The magnetization curve of the spin-1 XXZ two-leg ladder with biquadratic exchange

Each cell n ∈ ℤ has spins aₙ and bₙ of length 1 (ħ = 1), and

H = H₀ − h Sᶻ_total, with H₀ = Σₙ [aˣₙaˣₙ₊₁ + aʸₙaʸₙ₊₁ + bˣₙbˣₙ₊₁ + bʸₙbʸₙ₊₁ − 0.5 [aᶻₙaᶻₙ₊₁ + bᶻₙbᶻₙ₊₁ + (aₙ·aₙ₊₁)² + (bₙ·bₙ₊₁)²] + 1.5 (aˣₙbˣₙ + aʸₙbʸₙ) − 0.75 aᶻₙbᶻₙ].

Bound M, the ground state's Sᶻ per cell, for h ≥ 0.

Bounds on energies, M and h are rounded outwards (lower ones down, upper ones up). Widths come from the printed bounds.

Let e(h) be the ground-state energy per cell. At h = 1.6, the translates of

K = aˣ₁aˣ₂ + aʸ₁aʸ₂ + bˣ₁bˣ₂ + bʸ₁bʸ₂ − 0.5 aᶻ₁aᶻ₂ − 0.5 bᶻ₁bᶻ₂ + 0.75 (aˣ₁bˣ₁ + aʸ₁bʸ₁) + 0.75 (aˣ₂bˣ₂ + aʸ₂bʸ₂) − 0.375 aᶻ₁bᶻ₁ − 0.375 aᶻ₂bᶻ₂ − 0.5 (a₁·a₂)² − 0.5 (b₁·b₂)² − 0.8 aᶻ₁ − 0.8 aᶻ₂ − 0.8 bᶻ₁ − 0.8 bᶻ₂

add up to H. The lowest sectors of K begin at −6.8563 for total Sᶻ = 0 (19 states), −6.738 for 1 (16), −6.622 for 2 (10) and −6.025 for 3 (4). So e(1.6) ≥ −6.857.

Below, L ≤ e comes in the same way from clusters of up to seven spins, with optimized weights. These are separate certificates, which are not printed, and L(1.6) = −6.492 improves on the bound from K. A matrix-product state with ⟨H₀⟩ ≤ ε and magnetization m (both rounded safely) gives e ≤ U = ε − hm, rounded up. Reversing all spins shows that M ≥ 0 for h > 0. A ground state at h is a trial state at h′, so (h′ − h)M ≤ U(h) − L(h′), and the best h′ on each side gives the last column. A cluster certificate proves M = 2 for h > 2.077.

h | ε | m | U | L | proved M
0 | −5.831 | 0 | −5.831 | −6.008 | within ±0.35
0.2 | −5.8233 | 0.0774 | −5.8387 | −6.008 | 0 to 0.43
0.4 | −5.7996 | 0.1564 | −5.8621 | −6.021 | 0 to 0.51
0.6 | −5.7585 | 0.2385 | −5.9016 | −6.063 | 0 to 0.60
0.8 | −5.6977 | 0.3252 | −5.9578 | −6.12 | 0 to 0.67
1 | −5.6136 | 0.4185 | −6.0321 | −6.18 | 0.03 to 0.77
1.2 | −5.5006 | 0.5211 | −6.1259 | −6.263 | 0.13 to 0.88
1.4 | −5.3501 | 0.6366 | −6.2413 | −6.374 | 0.22 to 0.97
1.6 | −5.1472 | 0.7716 | −6.3817 | −6.492 | 0.33 to 1.11
1.8 | −4.8614 | 0.9393 | −6.5521 | −6.65 | 0.48 to 1.36
2 | −4.3803 | 1.1911 | −6.7625 | −6.823 | 0.67 to 1.94
2.2 | −2.75 | 2 | −7.15 | −7.15 | 2

The trial magnetization rises at every step of this grid until it saturates.

At h = 1, the rows 0.2 and 1.6 give (−6.008 + 6.0321)/0.8 ≤ M ≤ (−6.0321 + 6.492)/0.6. That interval depends on the cluster (a run of sites in the order a₁, b₁, a₂, …) as follows.

best of up to three clusters of each length, by the sum of both L | L(0.2) | L(1.6) | M(1) | width, as a part of saturation | time
a₁…b₂ | −6.857 | −6.857 | 0 to 1.38 | 69% | 0.05 s
a₁…a₃ | −6.387 | −6.695 | 0 to 1.11 | 56% | 0.3 s
a₁…b₃ | −6.06 | −6.544 | 0 to 0.86 | 43% | 0.9 s
first table (up to 7 spins) | −6.008 | −6.492 | 0.03 to 0.77 | 37% | 4 s

The rounded table can't prove an exactly flat plateau, but it limits how wide one can be. A state of magnetization M has ⟨H₀⟩ ≥ L + hM for every row of the first table. To be a ground state it must lie at or below every trial energy, which is possible only between the fields listed here for chosen values of M, and in any case not beyond the saturation bound 2.077.

M | ⟨H₀⟩ ≥ | lowest h | highest h
0 | −6.008 | 0 | (−5.6136 + 6.008)/0.4185 ≤ 0.95
1 | −4.823 | (−4.823 + 5.3501)/(1 − 0.6366) ≥ 1.45 | (−2.75 + 4.823)/(2 − 1) ≤ 2.08